A bound from hypervirial identities for a quartic-plus-octic potential in two dimensions

(a) A particle in two dimensions has H = −∇² + V with V = r⁸/2 + r⁴ (ħ²/2m = 1). E₀ is its lowest energy with angular momentum ℓ = 1. Bound E₀ from below using only the relations between the moments of an eigenstate.
(b) As in (a), with ℓ = 2.
(c) As in (a), with ℓ = 3.

Bounds are rounded outwards (lower ones down, upper ones up). Gaps and percentages come from the rounded numbers as printed.

(a) Writing ψ = re^(iθ)f(r) makes f a radial function in 4 dimensions, with ∇²f = f″ + 3f′/r and weight r³.

In an eigenstate the commutator of H with rⁿ⁺¹ d/dr averages to zero. Eliminating f′² by the equation of motion leaves E⟨rⁿ⟩ = ⟨rⁿV + rⁿ⁺¹V′/(2n + 2)⟩ − (n(n − 2)(n + 2)/(4(n + 1)))⟨rⁿ⁻²⟩. A combination of these reads E⟨w⟩ = ⟨wU⟩, and if its weight w(r) is positive then E ≥ inf U.

Here
  n = 2: E⟨r²⟩ = ⟨7r¹⁰/6 + 5r⁶/3⟩
  n = 4: E⟨r⁴⟩ = ⟨9r¹²/10 + 7r⁸/5 − 12r²/5⟩
  n = 6: E⟨r⁶⟩ = ⟨11r¹⁴/14 + 9r¹⁰/7 − 48r⁴/7⟩
The weight w = r⁶ − 3r⁴ + 5r²/2 = r²(r² − 3/2)² + r²/4 gives wU = 11r¹⁴/14 − 27r¹²/10 + 353r¹⁰/84 − 21r⁸/5 + 25r⁶/6 − 48r⁴/7 + 36r²/5, and
  (2r⁴ − 6r² + 5)(U − 23/8) = 11r¹²/7 − 27r¹⁰/5 + 353r⁸/42 − 42r⁶/5 + 31r⁴/12 + 99r²/28 + 1/40 = (r² − 3/2)²[(11/7)r⁴(r² − 12/55)² + 63227r⁴/23100 + 221r²/140 + 1/90] + 989r⁴/1008 + 29r²/1680 ≥ 0
so E₀ ≥ 23/8 > 2.87.

Upper bound. The mean energy of any trial state is at least E₀. The state f = e^(−ar²/2) has ⟨rⁿ⁺²⟩/⟨rⁿ⟩ = (n + 4)/(2a), and kinetic energy 2a. So ⟨H⟩ = 2a + 60/a⁴ + 6/a², which has a minimum near a = 2.78, and a = 3 gives E₀ ≤ 6 + 20/27 + 2/3 = 200/27 < 7.41.

A more flexible state does better. Take f = (1 + 2r²)φ with φ = e^(−2r²), so that f′/φ = −8r³. Averaging over the normalized φ², ⟨rⁿ⁺²⟩/⟨rⁿ⟩ = (n + 4)/8, so ⟨r²⟩ = 1/2, ⟨r⁴⟩ = 3/8, ⟨r⁶⟩ = 3/8, ⟨r⁸⟩ = 15/32, ⟨r¹⁰⟩ = 45/64 and ⟨r¹²⟩ = 315/256. Then
  norm = ⟨4r⁴ + 4r² + 1⟩ = 3/2 + 2 + 1 = 9/2
  kinetic = ⟨64r⁶⟩ = 24
  potential = ⟨2r¹² + 2r¹⁰ + 9r⁸/2 + 4r⁶ + r⁴⟩ = 315/128 + 45/32 + 135/64 + 3/2 + 3/8 = 1005/128
and E₀ ≤ (24 + 1005/128)/(9/2) = 453/64 < 7.08.

So 2.87 ≤ E₀ ≤ 7.08, a gap of 60% of the height above the bottom of the well. Numerically (uncertified) E₀ ≈ 7.004. On the same scale the lower bound misses it by 59%, and the upper bounds 7.41 and 7.08 by 5.8% and 1.1%.

(b) Writing ψ = r²e^(2iθ)f(r) makes f a radial function in 6 dimensions, with ∇²f = f″ + 5f′/r and weight r⁵.

Eliminating f′² by the equation of motion leaves E⟨rⁿ⟩ = ⟨rⁿV + rⁿ⁺¹V′/(2n + 2)⟩ − (n(n − 4)(n + 4)/(4(n + 1)))⟨rⁿ⁻²⟩.

Here
  n = 2: E⟨r²⟩ = ⟨7r¹⁰/6 + 5r⁶/3 + 2⟩
The weight w = r² gives wU = 7r¹⁰/6 + 5r⁶/3 + 2, and
  r²(U − 11/3) = 7r¹⁰/6 + 5r⁶/3 − 11r²/3 + 2 = (r² − 3/4)²(7r⁶/6 + 128r⁴/81 + 80r²/27 + 32/9) + 55r⁸/324 + 361r⁶/864 ≥ 0
so E₀ ≥ 11/3 > 3.66.

Add
  n = 4: E⟨r⁴⟩ = ⟨9r¹²/10 + 7r⁸/5⟩
  n = 6: E⟨r⁶⟩ = ⟨11r¹⁴/14 + 9r¹⁰/7 − 30r⁴/7⟩
The weight w = r⁶ − 10r⁴/3 + 3r² = r²(r² − 5/3)² + 2r²/9 gives wU = 11r¹⁴/14 − 3r¹² + 67r¹⁰/14 − 14r⁸/3 + 5r⁶ − 30r⁴/7 + 6, and
  r²(3r⁴ − 10r² + 9)(U − 61/10) = 33r¹⁴/14 − 9r¹² + 201r¹⁰/14 − 14r⁸ − 33r⁶/10 + 337r⁴/7 − 549r²/10 + 18 = (r² − 3/4)²[(r² − 3/2)²(33r⁶/14 + 45r⁴/28 + 975r²/224 + 44647/10080) + (r² − 9/2)² + 437r²/1920 + 7993/4480] + 3413r⁸/10080 + 12259r⁶/53760 ≥ 0
so E₀ ≥ 61/10 = 6.1.

Upper bound. The state f = e^(−ar²/2) has ⟨rⁿ⁺²⟩/⟨rⁿ⟩ = (n + 6)/(2a), and kinetic energy 3a. So ⟨H⟩ = 3a + 180/a⁴ + 12/a², which has a minimum near a = 3.17, and a = 3 gives E₀ ≤ 9 + 20/9 + 4/3 = 113/9 < 12.56.

A more flexible state does better. Take f = (1 + 3r²)φ with φ = e^(−9r²/4), so that f′/φ = 3r/2 − 27r³/2. Averaging over the normalized φ², ⟨rⁿ⁺²⟩/⟨rⁿ⟩ = (n + 6)/9, so ⟨r²⟩ = 2/3, ⟨r⁴⟩ = 16/27, ⟨r⁶⟩ = 160/243, ⟨r⁸⟩ = 640/729, ⟨r¹⁰⟩ = 8960/6561 and ⟨r¹²⟩ = 143360/59049. Then
  norm = ⟨9r⁴ + 6r² + 1⟩ = 16/3 + 4 + 1 = 31/3
  kinetic = ⟨729r⁶/4 − 81r⁴/2 + 9r²/4⟩ = 120 − 24 + 3/2 = 195/2
  potential = ⟨9r¹²/2 + 3r¹⁰ + 19r⁸/2 + 6r⁶ + r⁴⟩ = 71680/6561 + 8960/2187 + 6080/729 + 320/81 + 16/27 = 183088/6561
and E₀ ≤ (195/2 + 183088/6561)/(31/3) < 12.14.

So 6.10 ≤ E₀ ≤ 12.14, a gap of 50% of the height above the bottom of the well. Numerically (uncertified) E₀ ≈ 12.011. On the same scale the lower bounds 3.66 and 6.10 miss it by 70% and 49%, and the upper bounds 12.56 and 12.14 by 4.6% and 1.1%.

(c) Writing ψ = r³e^(3iθ)f(r) makes f a radial function in 8 dimensions, with ∇²f = f″ + 7f′/r and weight r⁷.

Eliminating f′² by the equation of motion leaves E⟨rⁿ⟩ = ⟨rⁿV + rⁿ⁺¹V′/(2n + 2)⟩ − (n(n − 6)(n + 6)/(4(n + 1)))⟨rⁿ⁻²⟩.

Here
  n = 2: E⟨r²⟩ = ⟨7r¹⁰/6 + 5r⁶/3 + 16/3⟩
The weight w = r² gives wU = 7r¹⁰/6 + 5r⁶/3 + 16/3, and
  r²(U − 15/2) = 7r¹⁰/6 + 5r⁶/3 − 15r²/2 + 16/3 = r²(r² − 1)²(7r⁴/6 + 7r²/3 + 31/6) + 8(r² − 19/24)² + 23/72 ≥ 0
so E₀ ≥ 15/2 = 7.5.

Upper bound. The state f = e^(−ar²/2) has ⟨rⁿ⁺²⟩/⟨rⁿ⟩ = (n + 8)/(2a), and kinetic energy 4a. So ⟨H⟩ = 4a + 420/a⁴ + 20/a², which has a minimum near a = 3.53, and a = 7/2 gives E₀ ≤ 14 + 960/343 + 80/49 = 6322/343 < 18.44.

A more flexible state does better. Take f = (1 + 5r²)φ with φ = e^(−5r²/2), so that f′/φ = 5r − 25r³. Averaging over the normalized φ², ⟨rⁿ⁺²⟩/⟨rⁿ⟩ = (n + 8)/10, so ⟨r²⟩ = 4/5, ⟨r⁴⟩ = 4/5, ⟨r⁶⟩ = 24/25, ⟨r⁸⟩ = 168/125, ⟨r¹⁰⟩ = 1344/625 and ⟨r¹²⟩ = 12096/3125. Then
  norm = ⟨25r⁴ + 10r² + 1⟩ = 20 + 8 + 1 = 29
  kinetic = ⟨625r⁶ − 250r⁴ + 25r²⟩ = 600 − 200 + 20 = 420
  potential = ⟨25r¹²/2 + 5r¹⁰ + 51r⁸/2 + 10r⁶ + r⁴⟩ = 6048/125 + 1344/125 + 4284/125 + 48/5 + 4/5 = 12976/125
and E₀ ≤ (420 + 12976/125)/29 = 65476/3625 < 18.07.

So 7.50 ≤ E₀ ≤ 18.07, a gap of 59% of the height above the bottom of the well. Numerically (uncertified) E₀ ≈ 17.827. On the same scale the lower bound misses it by 58%, and the upper bounds 18.44 and 18.07 by 3.4% and 1.4%.